28 free fermions in a decomino

· · A B
· C D E
F G H ·
I J · ·

A to J are unit squares. Spinless fermions fill the lowest 28 levels λₙ of the continuum −∇² in their union, which has hard walls. Bound each level and the total energy. Which level is sin πx sin πy?

Bounds are rounded outwards (lower ones down, upper ones up). Gaps and percentages come from the printed bounds.

With area 10, the Li–Yau bound on the sum is 2π×28²/10 ≥ 492.6. Cutting the region into rectangles, and freeing each side that isn't entirely wall, lowers every level. A rectangle's levels are π² times the sum of (half-waves/length)² along x and y:

piece | size | hard on | levels/π²
ABDE | 2×2 | right, top | (1/4)² + (1/4)² = 1/8; (1/4)² + (3/4)² = 5/8; (3/4)² + (1/4)² = 5/8; (3/4)² + (3/4)² = 9/8; (1/4)² + (5/4)² = 13/8; (5/4)² + (1/4)² = 13/8; (3/4)² + (5/4)² = 17/8; (5/4)² + (3/4)² = 17/8; (1/4)² + (7/4)² = 25/8; (5/4)² + (5/4)² = 25/8; (7/4)² + (1/4)² = 25/8; too high: (3/4)² + (7/4)² = 29/8
C | 1×1 | left, top | (1/2)² + (1/2)² = 1/2; (1/2)² + (3/2)² = 5/2; (3/2)² + (1/2)² = 5/2; too high: (3/2)² + (3/2)² = 9/2
FGIJ | 2×2 | left, bottom | (1/4)² + (1/4)² = 1/8; (1/4)² + (3/4)² = 5/8; (3/4)² + (1/4)² = 5/8; (3/4)² + (3/4)² = 9/8; (1/4)² + (5/4)² = 13/8; (5/4)² + (1/4)² = 13/8; (3/4)² + (5/4)² = 17/8; (5/4)² + (3/4)² = 17/8; (1/4)² + (7/4)² = 25/8; (5/4)² + (5/4)² = 25/8; (7/4)² + (1/4)² = 25/8; too high: (3/4)² + (7/4)² = 29/8
H | 1×1 | right, bottom | (1/2)² + (1/2)² = 1/2; (1/2)² + (3/2)² = 5/2; (3/2)² + (1/2)² = 5/2; too high: (3/2)² + (3/2)² = 9/2

Hard partitions raise every level:

piece | size | levels/π²
ABDE, FGIJ | 2×2 | (1/2)² + (1/2)² = 1/2; (1/2)² + 1 = 5/4; 1 + (1/2)² = 5/4; 1 + 1 = 2; (1/2)² + (3/2)² = 5/2; (3/2)² + (1/2)² = 5/2; 1 + (3/2)² = 13/4; (3/2)² + 1 = 13/4; (1/2)² + 2² = 17/4; 2² + (1/2)² = 17/4; (3/2)² + (3/2)² = 9/2; 1 + 2² = 5; 2² + 1 = 5; too high: (3/2)² + 2² = 25/4
C, H | 1×1 | 1 + 1 = 2; 1 + 2² = 5; 2² + 1 = 5; too high: 2² + 2² = 8

Crouzeix–Raviart levels μₙ on triangles of diameter at most h give 1/λₙ ≤ 1/μₙ + (0.1893h)² (Liu). This proves λ₃₄ ≥ 53.7, which lets the Lehmann–Goerisch method turn 33 piecewise polynomial Ritz functions into lower bounds. Level by level, there are four lower bounds and two upper ones:

n | ≥ cut | ≥ enclosing 4×4 box | ≥ Liu | ≥ Lehmann | ≤ Ritz | ≤ partitioned
1 | 1.23 | 1.23 | 3.31 | 3.3403 | 3.3404 | 4.94
2 | 1.23 | 3.08 | 4.45 | 4.4782 | 4.4783 | 4.94
3 | 4.93 | 3.08 | 6.13 | 6.1532 | 6.1533 | 12.34
4 | 4.93 | 4.93 | 9.89 | 9.9673 | 9.9674 | 12.34
5 | 6.16 | 6.16 | 11.13 | 11.2301 | 11.2302 | 12.34
6 | 6.16 | 6.16 | 11.97 | 12.0590 | 12.0591 | 12.34
7 | 6.16 | 8.01 | 12.85 | 12.9274 | 12.9275 | 19.74
8 | 6.16 | 8.01 | 13.05 | 13.1293 | 13.1294 | 19.74
9 | 11.10 | 10.48 | 16.84 | 16.9560 | 16.9561 | 19.74
10 | 11.10 | 10.48 | 19.60 | 19.7392 | 19.7393 | 19.74
11 | 16.03 | 11.10 | 20.20 | 20.5246 | 20.5248 | 24.68
12 | 16.03 | 12.33 | 22.18 | 22.3876 | 22.3877 | 24.68
13 | 16.03 | 12.33 | 22.40 | 22.6189 | 22.6190 | 24.68
14 | 16.03 | 15.42 | 23.22 | 23.5419 | 23.5421 | 24.68
15 | 20.97 | 15.42 | 24.50 | 24.8145 | 24.8146 | 32.08
16 | 20.97 | 16.03 | 27.32 | 27.6524 | 27.6527 | 32.08
17 | 20.97 | 16.03 | 27.56 | 27.8695 | 27.8698 | 32.08
18 | 20.97 | 17.88 | 30.04 | 30.4041 | 30.4046 | 32.08
19 | 24.67 | 17.88 | 32.47 | 32.8681 | 32.8689 | 41.95
20 | 24.67 | 19.73 | 32.99 | 33.4161 | 33.4168 | 41.95
21 | 24.67 | 20.97 | 33.98 | 34.4465 | 34.4474 | 41.95
22 | 24.67 | 20.97 | 34.82 | 35.4271 | 35.4280 | 41.95
23 | 30.84 | 22.82 | 38.64 | 39.4625 | 39.4641 | 44.42
24 | 30.84 | 22.82 | 39.13 | 39.9595 | 39.9613 | 44.42
25 | 30.84 | 24.67 | 39.42 | 40.1424 | 40.1457 | 49.35
26 | 30.84 | 24.67 | 41.88 | 42.7310 | 42.7338 | 49.35
27 | 30.84 | 25.29 | 42.05 | 42.8729 | 42.8758 | 49.35
28 | 30.84 | 25.29 | 43.78 | 44.5178 | 44.5271 | 49.35

Below, bracketing sums the cut and partitioned columns, and the finer Liu row and the last row sum theirs. The other rows are separate runs. Rows with a polynomial degree use Lehmann–Goerisch and Ritz, on meshes that are plain or graded towards the re-entrant corners. Liu's totals are compared with the last upper bound.

method | size | total ≥ | total ≤ | gap/upper | time
bracketing | 4 and 4 pieces | 490 | 820 | 40% | –
Liu, h = 0.35 | 448 edges | 572.8 | – | 18% | 0.1 s
Liu, h = 0.088 | 7552 edges | 685.8 | – | 1.4% | 2.1 s
degree 2 | 129 functions | no bound, as Ritz value 33 is 57.32 | 747.1 | – | 20 ms
degree 3 | 313 functions | 681 | 701 | 2.9% | 70 ms
degree 3, graded | 721 functions | 686 | 700 | 2.0% | 0.1 s
degree 5, graded | 3241 functions | 695.637 | 695.666 | 0.0042% | 0.6 s

The function sin πx sin πy vanishes on every grid line, so 2π² = 19.739… is an exact level. Only the enclosure of λ₁₀ contains it, so it is that level, and simple. It has 10 nodal domains, which is all that Courant's theorem allows.